Effective mass along ∇z from the ground state's density, in a tetragonal lattice with space group P4₃2₁2

In the infinite continuum, H = −∇² + (∇²√ρ)/√ρ has ground state √ρ, where

ρ = 1 + 0.15 C₁ − 0.35 C₂
C₁ = sin x cos z − sin x sin z + sin y cos z + sin y sin z
C₂ = sin(x + y) cos z + sin(x − y) sin z

The coordinates are the phases of the reciprocal basis vectors, in which ∇² = ∂x² + ∂y² + 0.75∂z². For small k along ∇z the lowest band is φ|k|². Bound φ = m/m*, which is also a mean-field condensate's superfluid fraction at this density.

Bounds are rounded outwards (lower ones down, upper ones up). Percentages come from the printed numbers.

For periodic u, the state √ρ exp(iκ(z + u)) has energy κ²J, where J = ⟨ρ|∇(z + u)|²⟩ is a mean over the cell. The best u is exact to order κ², so φ = min J/0.75. Subdividing the cell proves 0.41 ≤ ρ ≤ 1.59, so φ ≥ 0.41. By Cauchy–Schwarz, any conserved current also gives a lower bound. A uniform one gives φ ≥ 1/⟨1/ρ⟩ ≥ 0.90, and straight streamlines (Leggett) the mean of each line's harmonic mean, φ ≥ 0.91. At fixed z, ρ averages to 1, so no u(z) improves on φ ≤ 1.

Any u has a residual r = ∇·ρ∇(z + u), and correcting it would lower J by exactly ⟨r (−∇·ρ∇)⁻¹ r⟩. Replacing ρ there by its extremes puts the minimum between J − R/0.41 and J − R/1.59, where R = ⟨r (−∇²)⁻¹ r⟩. These ten waves are needed, with −∇²f = tf:

wave | t | mean square
f₁ = sin x cos z + sin x sin z − sin y cos z + sin y sin z | 1.75 | 1
f₂ = sin(x + y) sin z − sin(x − y) cos z | 2.75 | 1/2
f₃ = cos x − cos y | 1 | 1
f₄ = cos x sin 2z + cos y sin 2z | 4 | 1/2
f₅ = cos 2x cos y − cos x cos 2y | 5 | 1/2
f₆ = sin x sin y sin 2z | 5 | 1/8
f₇ = cos 2x cos 2z − cos 2y cos 2z | 7 | 1/2
f₈ = sin 2x sin y cos 2z − sin x sin 2y cos 2z | 8 | 1/4
f₉ = cos 2x cos y sin 2z + cos x cos 2y sin 2z | 8 | 1/4
f₁₀ = sin 2x sin 2y sin 2z | 11 | 1/8

∇z·∇C₁ = −0.75 f₁ and ∇z·∇C₂ = −0.75 f₂. So u = 0 has r = −0.1125 f₁ + 0.2625 f₂ and R = 0.1125²×1/1.75 + 0.2625²×(1/2)/2.75 ≈ 0.01976, giving 0.935 ≤ φ ≤ 0.984. Next vary u in f₁ and f₂.

−∇·(C₁∇f₁) = 5 f₆ − (7/4) f₇
−∇·(C₂∇f₁) = (3/4) f₄ − f₅ + (7/4) f₈ − (7/4) f₉
−∇·(C₁∇f₂) = (1/2) f₃ + (5/4) f₄ + (3/2) f₅ + (9/4) f₈ − (9/4) f₉
−∇·(C₂∇f₂) = (7/4) f₇ + (11/4) f₁₀

With coefficients c₁ and c₂, J = 0.75 + 0.225 c₁ − 0.2625 c₂ + 1.75 c₁² + 1.375 c₂². Near its minimum, u = −0.064 f₁ + 0.095 f₂ has J ≈ 0.73024 and
r = −0.0005 f₁ + 0.00125 f₂ − 0.007125 f₃ − 0.0346125 f₄ + 0.001025 f₅ + 0.048 f₆ + 0.0413875 f₇ − 0.0712625 f₈ + 0.0712625 f₉ + 0.0914375 f₁₀.
Then R ≈ 0.000793 (its largest parts being 20% from f₉, 20% from f₈ and 19% from f₄), so 0.9710 ≤ φ ≤ 0.9730. The best u has the symmetry of ∇z·∇ρ, and all such waves up to a cutoff give:

symmetrized waves in u | J/0.75 ≤ | φ ≥ | φ ≤ | width/(1 − φ) | time
3 with t ≤ 2.75 | 0.9736 | 0.9711 | 0.9730 | 6.9% | 1 ms
7 with t ≤ 5 | 0.9733 | 0.9714 | 0.9729 | 5.4% | 1 ms
16 with t ≤ 9 | 0.97267 | 0.97222 | 0.97256 | 1.2% | 1 ms
38 with t ≤ 16 | 0.972481 | 0.972438 | 0.972470 | 0.12% | 1 ms
84 with t ≤ 26.75 | 0.9724622 | 0.9724587 | 0.9724613 | 0.0094% | 3 ms
186 with t ≤ 45.75 | 0.97246052 | 0.97246040 | 0.97246049 | 0.00033% | 4 ms

So 1.02831941 ≤ m*/m ≤ 1.02831951. Second order in ρ − 1 gives 1 − 0.01976/0.75, which is provably too high, by about 4.3% of 1 − φ. Along ∇x, φ lies in [0.9699, 0.9700], so that direction is heavier.

Changing the modulation gives:

ρ | second order | certified φ
1 + 0.075 C₁ − 0.175 C₂ | 0.9934 | [0.9933, 0.9934]
1 − 0.35 C₂ | 0.9833 | [0.9828, 0.9829]
1 + 0.15 C₁ | 0.9904 | [0.9902, 0.9903]